Freezing one spin at a time: a lower bound for a ring of 7 sites in the Hubbard model

The seven sites have one orbital each, and the seven bonds are 1–2–…–7 and 1–7. The Hamiltonian is H = −t Σ hᵢⱼ + U Σ nᵢ↑nᵢ↓, where hᵢⱼ = Σσ (c†ᵢσ cⱼσ + h.c.) hops along a bond. Here t = 1 and U = 3, so energies are in units of t.

We bound E₀, the lowest energy of this finite lattice model with four electrons, from below using only 7×7 matrices.

Bounds are rounded outwards (lower ones down, upper ones up), unless marked “about”. Percentages come from the printed numbers.

The one-electron levels are −2, −1.247 (twice), 0.445 (twice) and 1.802 (twice), so four free electrons leave an open shell, with two in the two orbitals at −1.247. Minimizing the one-body part and the interaction separately gives about −6.49. From above, the best determinant found, with Sᶻ = 1, gives −5.208 and a Lanczos vector of spin 1 over 441 determinants gives E₀ ≤ −5.604, a correlation energy of 0.396.

Every multiplet has a state with two electrons of each spin. Write H = H↑ + H↓, where H↑ has the up spins' one-body terms and half of the interaction. The down electrons don't move in H↑ (a Falicov–Kimball model), so its minimum is found by freezing them on two sites, raising those by 1.5, and filling the lowest two levels. H↓ has the same minimum. There are 21 patterns, in 3 symmetry classes, and all were bounded in interval arithmetic in <0.01 s. A bond is cut if just one of its ends holds a frozen electron.

frozen on | equivalent patterns | bonds cut | moving electrons there | energy ≥
{1, 2} | 7 | 2 | 0.08 | −2.9660
{1, 4} | 7 | 4 | 0.15 | −2.9200
{1, 3} | 7 | 4 | 0.19 | −2.6985

With {1, 2} frozen, the filled levels are −1.819 and −1.146, and the next is −0.579. No pattern cuts fewer than its two bonds. Before rounding, the filled levels add up to the table's first energy, so E₀ ≥ 2×(−2.9660) = −5.9320. That closes 63% of the distance from −6.49 to the upper bound and leaves 83% of the correlation energy. A term Σ wᵢ(nᵢ↑ − nᵢ↓) can be moved from one half to the other, but all sites are equivalent and the bound is concave in w, so that gains nothing. For other U and electron numbers N the same steps give:

U | N | a lowest pattern at w = 0 | bonds cut | E₀ ≥ | E₀ ≤ (determinant)
−4 | 4 | {1, 4} | 4 | −11.207 | −10.055
0.5 | 4 | {1, 4} | 4 | −6.347 | −6.279
2 | 4 | {1, 2} | 2 | −6.036 | −5.636
4 | 4 | {1, 2} | 2 | −5.861 | −4.834
8 | 4 | {1, 2} | 2 | −5.712 | −4.232
16 | 4 | {1, 2} | 2 | −5.607 | −4.048
3 | 2 | {1} | 2 | −3.782 | −3.577
3 | 6 | {1, 3, 5} | 6 | −6.174 | −5.131
3 | 8 | {1, 2, 4, 6} | 6 | −2.885 | −1.818
3 | 10 | {1, 2, 3, 4, 5} | 2 | 2.823 | 3.507